Si–H stretches of 3-silylpyrrole with 3 quanta

In 3-silylpyrrole (SMILES [SiH3]c1cc[nH]c1), take 3 Si–H bonds that share their Si atom, namely those of the SiH₃ group, and no other motion. With Δrᵢ a bond's extension and Morse parameters a = (1.46, 1.47, 1.47) Å⁻¹, let xᵢ = aᵢΔrᵢ ∈ ℝ, pᵢ = −i∂/∂xᵢ and yᵢ = 1 − exp(−xᵢ). Masses, angles and B3LYP/def2-SVP force constants, rounded, give in cm⁻¹

H = 36.9p₁² + 37.4(p₂² + p₃²) − 0.81(p₁p₂ + p₁p₃) − 0.76p₂p₃ + 33500y₁² + 32500(y₂² + y₃²) + 730(y₁y₂ + y₁y₃) + 900y₂y₃.

With eigenvalues E₀ ≤ E₁ ≤ … counted by multiplicity, enclose the cluster E₁₀ to E₁₉, in which the bonds share 3 quanta. All claims are about this model, not about experiment.

Bounds, including derived ones and the highest Ritz value, are rounded outwards (lower ones down, upper ones up), and the fraction paid for each cross term is rounded up. Percentages come from the printed numbers.

Uncoupled, the Morse levels are 2223.646(v + ½) − 36.9(v + ½)² for bond 1 and 2204.994(v + ½) − 37.4(v + ½)² for bonds 2, 3. In products of those states the cluster's diagonal energies are 9520.2 for |300⟩; 9649.9 for |210⟩, |201⟩; 9629.3 for |120⟩, |102⟩; 9705.2 for |111⟩; 9458.5 for |030⟩, |003⟩; 9610.2 for |021⟩, |012⟩. Moving one quantum gives elements such as ⟨300|H|210⟩ = 0.3, ⟨210|H|201⟩ = 3.9, ⟨210|H|111⟩ = 0.2, ⟨120|H|111⟩ = 5.3 and ⟨030|H|021⟩ = 6.3; for harmonic bonds 1 and 2 with a single quantum it would be −0.405·29.80 + 365/29.80 = 0.2, where 29.80 is the geometric mean of √(33500/36.9) and √(32500/37.4). The eigenvalues of this block are the usual local-mode estimate, and are not bounds.

To count levels, pay for each cross term out of its two squares (2|ab| ≤ a² + b²). That leaves 0.978 of the pᵢ² terms and (0.976, 0.974, 0.974) of the yᵢ² terms, so H is at least a sum of Morse oscillators with levels 2172.501(v + ½) − 36.0882(v + ½)² for bond 1 and 2152.070(v + ½) − 36.5772(v + ½)² for bonds 2, 3. It gives E₁₀ ≥ 9228.2, which is 229 too low. But it has just 20 states with at most 3 quanta, and the lowest of the others, |004⟩, proves E₂₀ ≥ 11087.7.

That is 1381 above the highest Ritz value in those 20 products, 9706.51, so Temple's inequality, with that Ritz vector's variance, gives E₁₉ ≥ 9700.77. For the other levels it would divide by spacings inside the cluster. Lehmann's method needs only the outer gap: if (H − λ)(H − 11087.7) is negative on a j-dimensional space, then E_(20−j) > λ. The table gives the distance between Lehmann's and Ritz's bounds before rounding (but with their floating-point margins), for three levels and for the widest in the cluster, which is also given relative to the cluster's spread of 248.

quanta in the basis | functions | E₀ | E₁₀ | E₁₉ | widest | widest/spread | time
≤ 3 | 20 | 0.0011 | 3.3 | 5.6 | 5.6 | 2.3% | 60 ms
≤ 5 | 56 | 7.8×10⁻⁶ | 0.37 | 0.58 | 0.68 | 0.27% | 90 ms
≤ 7 | 120 | 2.2×10⁻⁷ | 0.0052 | 0.0056 | 0.0066 | 0.0027% | 200 ms
≤ 9 | 220 | 1.6×10⁻⁷ | 0.00013 | 9.2×10⁻⁵ | 0.00013 | 5.2×10⁻⁵% | 800 ms

The best enclosures are 3289.13002 ≤ E₀ ≤ 3289.13003 and the following. The last column is the Ritz state's weight on products with all quanta in one bond, uncertified.

level | enclosure | block's eigenvalue | which is | weight
E₁₀ | [9456.90823, 9456.90838] | 9458.27 | too high | 1.00
E₁₁ | [9456.90965, 9456.90979] | 9458.27 | too high | 1.00
E₁₂ | [9518.88220, 9518.88233] | 9520.16 | too high | 1.00
E₁₃ | [9602.01685, 9602.01697] | 9603.15 | too high | 0.002
E₁₄ | [9616.14880, 9616.14892] | 9617.78 | too high | 0.002
E₁₅ | [9627.41665, 9627.41677] | 9628.71 | too high | 8×10⁻⁸
E₁₆ | [9627.84719, 9627.84731] | 9629.18 | too high | 6×10⁻⁸
E₁₇ | [9644.81531, 9644.81540] | 9646.01 | too high | 3×10⁻¹⁰
E₁₈ | [9652.29147, 9652.29159] | 9653.72 | too high | 1×10⁻⁷
E₁₉ | [9704.51027, 9704.51038] | 9705.90 | too high | 4×10⁻¹⁰

The same calculation encloses the lower clusters. The lowest 3 levels of a cluster span [23.301, 23.302] with 1 quantum, [40.707, 40.708] with 2 and [61.973, 61.975] with 3. So for these Si–H bonds the span provably grows from 1 to 3 quanta.

Gaps and ratios use the printed bounds unless stated. Intermediate decimals and uncertified values are each rounded from full precision.